Moment hierarchy for the spin-1/2 Heisenberg model on a five-coordinated hexagonal net, J = (1, 1, 1)

Spins 1/2 sit on an infinite five-coordinated hexagonal net. Its 3D cell has six sites (A1 to A6), and A6(0,0,−1) is A6 shifted by (0,0,−1) cells. Each cell's 15 bonds form three symmetry classes:
class 1, J₁ = 1: A1–A2, A1–A6(0,0,−1), A2–A3, A3–A5(0,0,1), A4–A5, A4–A6 (making chains)
class 2, J₂ = 1: A1–A5, A2–A4, A3–A6 (making dimers)
class 3, J₃ = 1: A1–A3(−1,0,−1), A1–A4(0,1,0), A2–A5(0,1,0), A2–A6(1,1,0), A3–A4(1,1,0), A5–A6(1,0,−1) (making chains)
H = Σ J Sᵢ·Sⱼ counts each bond once, with ħ = 1. Bound the ground-state energy per site, e.

Bounds and proved ranges are rounded outwards (lower ends down, upper ends up), and a tiny safety margin can shift even round values. Gaps and percentages come from the printed numbers.

Let c₁, c₂, c₃ be the means of ⟨S·S⟩ over each class. Then e = c₁ + 0.5 c₂ + c₃. Squares give a first bound. Their four-spin terms cancel by S×S = iS, and an unbonded pair is given its extreme S·S.
Let S be A1's spin, and L₁ the sum over A2, A6(0,0,−1), L₂ the spin of A5 and L₃ the sum over A3(−1,0,−1), A4(0,1,0). For U = −3.5 S − 0.5 L₁ − 0.5 L₂ − 0.5 L₃ + iS×(L₁ + L₂ + L₃) and V = 1.8 + S·(L₁ + L₂ + L₃),
  0 ≤ U†·U + V² = 12.4275 + 12.1 S·L₁ + 12.1 S·L₂ + 12.1 S·L₃ + L₁² + 2L₁·L₂ + 2L₁·L₃ + L₂² + 2L₂·L₃ + L₃².
On average S·L₁ = 2c₁, S·L₂ = c₂, S·L₃ = 2c₃, L₁² ≤ 2, L₁·L₂ ≤ 0.5, L₁·L₃ ≤ 1, L₂² = 0.75, L₂·L₃ ≤ 0.5 and L₃² ≤ 2, so 24.2 c₁ + 12.1 c₂ + 24.2 c₃ ≥ −21.1775.
Multiplying by 0.04132 gives e ≥ −0.87506 + R, with the remainder R = 0.00006 c₁ + 0.00003 c₂ + 0.00006 c₃ (rounded away from zero). Since c₁ ≥ −3/4, c₂ ≥ −3/4 and c₃ ≥ −3/4, R ≥ −0.00012. So e ≥ −0.8752.

Any state bounds e from above. These repeat a unit along the given cell vectors, perhaps with commuting or disjoint gates on top, so that interval arithmetic can evaluate them on the infinite lattice.
optimized unit | repeated by | e ≤
18 unentangled spins | (2,1,0) (1,2,0) (0,0,1) | −0.5 + 10⁻⁶
18 spins with 45 commuting gates exp(−iθSᶻSᶻ), one a bond, in local axes | (2,1,0) (1,2,0) (0,0,1) | −0.6391
one 16-site and one 2-site cluster | (2,1,0) (1,2,0) (0,0,1) | −0.5831
two 12-site clusters joined by five 4-site and one 3-site gate | (2,2,0) (1,0,1) (1,0,−1) | −0.6287

The matrix ⟨P†Q⟩ over any list of operators is positive semidefinite in every state. A ground state averaged over symmetries keeps its energy, so entries can be equated under translations and 12 point operations, and many vanish or coincide by spin symmetries and time reversal. Optimizing over the remaining entries, or moments, is a semidefinite program, whose dual certificate is verified in interval arithmetic. The list is centred on A1, with 1 included, and reach is the sum of an operator's sites' distances from the centre, in bonds. For example, with A1, A2, A5 as sites 0 to 2, the matrix's real part, summed over components, includes
P \ Q | S₀ | S₁ | S₂ | iS₀×S₁ | iS₀×S₂
S₀ | 3/4 | c₁ | c₂ | −c₁ | −c₂
S₁ | c₁ | 3/4 | ⟨S₁·S₂⟩ | c₁ | 0
S₂ | c₂ | ⟨S₁·S₂⟩ | 3/4 | 0 | c₂
iS₀×S₁ | −c₁ | c₁ | 0 | 3/8 − (1/2)c₁ | (1/2)⟨S₁·S₂⟩
iS₀×S₂ | −c₂ | 0 | c₂ | (1/2)⟨S₁·S₂⟩ | 3/8 − (1/2)c₂

rung | operators added (how many) | moments | e ≥ | relative gap to −0.6391 | uncertified c₁, c₂, c₃ | seconds
1 | Sᵢ to reach 1 (6) | 9 | −1.8751 | 193% | −0.75, −0.75, −0.75 | <0.1
2 | Sᵢ to reach 2 (22) | 55 | −1.5001 | 135% | −0.75, −0.75, −0.38 | <0.1
3 | Sᵢ·Sⱼ on bonds to reach 3 (25) | 145 | −1.0199 | 60% | −0.47, −0.52, −0.29 | <0.1
4 | Sᵢ×Sⱼ on bonds to reach 3 (25) | 319 | −0.7827 | 22% | −0.32, −0.34, −0.30 | <0.1
5 | rank-2 SᵢSⱼ on bonds to reach 3 (25) | 319 | −0.7827 | 22% | −0.32, −0.34, −0.30 | 0.1
6 | products of spins two steps apart to reach 2 (78) | 956 | −0.7675 | 20% | −0.31, −0.33, −0.29 | 0.7
7 | three-spin products to reach 3 (120) | 956 | −0.7619 | 19% | −0.31, −0.33, −0.28 | 2
8 | Sᵢ to reach 3 (70); Sᵢ×Sⱼ on bonds to reach 6 (113) | 4258 | −0.7333 | 15% | −0.31, −0.33, −0.26 | 34
Rank 2 is the symmetric traceless part of the tensor product, and pairs two steps apart get all three products. Three-spin products live on connected triples, as Sᵢ(Sⱼ·Sₖ) and Sᵢ·(Sⱼ×Sₖ). The levels of a three-arm star require 2c₁ + c₂ ≥ −1.25, but rungs 1, 2 and 3 have −2.25, −2.25 and −1.46. Rung 4 has −0.98.

Starting from rung 7's −0.7619, each group of operators is either dropped or extended by one shell, and the extensions' gains were used to choose rung 8:
operators | e ≥ if dropped | next reach (how many) | moments | e ≥ if extended
Sᵢ | −0.7662 | 3 (70) | 2156 | −0.7397
Sᵢ·Sⱼ on bonds | −0.7619 | 5 (85) | 1807 | −0.7613
Sᵢ×Sⱼ on bonds | −0.7684 | 5 (85) | 2658 | −0.7362
rank-2 SᵢSⱼ on bonds | −0.7619 | not run | – | –
products of spins two steps apart | −0.7721 | not run | – | –
three-spin products | −0.7675 | 4 (136) | 1460 | −0.7614
Dropping products of spins two steps apart costs most, 0.0102 or 8.3% of that rung's gap. Of the extensions that were run, that of Sᵢ×Sⱼ on bonds gains most, 0.0257 or 21% of that rung's gap. Adding Sᵢ·Sⱼ on bonds gained 0.4802 at first, but none of that is lost by dropping them now.

Rung 8 raises the −0.8752 worked out above to −0.7333, with a separate certificate that isn't printed. So −0.7333 ≤ e ≤ −0.6391, which is 0.1391 to 0.2333 below the unentangled state's −0.5. Diagonalizing 18 sites with periods (2,1,0) (1,2,0) (0,0,1) gives an uncertified −0.7297. Minimizing and maximizing a mean under rung 7 and e ≤ −0.6391 bounds it too.
symmetry-averaged mean | rung 8, uncertified | best trial state | proved range
c₁ | −0.306 | −0.323 | −0.453 to −0.062
c₂ | −0.333 | −0.323 | −0.629 to 0.112
c₃ | −0.261 | −0.155 | −0.452 to −0.046
S·S on A1–A5(−1,0,0) (2 steps) | 0.128 | not run | −0.069 to 0.240
S·S on A1–A4 (2 steps) | 0.170 | not run | ≥ −0.176
S·S on A1–A6 (3 steps) | −0.084 | not run | ≥ −0.427
S·S on A1–A2(−1,0,0) (3 steps) | 0.022 | not run | not run
S·S on A1–A1(1,1,0) (4 steps) | −0.051 | not run | not run

At other values of J₂, rung 7 and a state with commuting gates, its repeating unit and angles chosen afresh for each row, give these bounds, beside the rung's uncertified means:
J₂ | e ≥ | e ≤ | relative gap | c₁ | c₂ | c₃ | S·S on A1–A5(−1,0,0)
0.25 | −0.6872 | −0.6165 | 11% | −0.34 | 0.003 | −0.34 | 0.20
0.5 | −0.6971 | −0.5944 | 17% | −0.33 | −0.16 | −0.32 | 0.17
0.75 | −0.7245 | −0.6012 | 21% | −0.32 | −0.26 | −0.30 | 0.16
1.25 | −0.8070 | −0.6820 | 18% | −0.30 | −0.39 | −0.27 | 0.14
1.5 | −0.8587 | −0.7303 | 18% | −0.28 | −0.44 | −0.25 | 0.14
2 | −0.9787 | −0.8430 | 16% | −0.25 | −0.52 | −0.21 | 0.12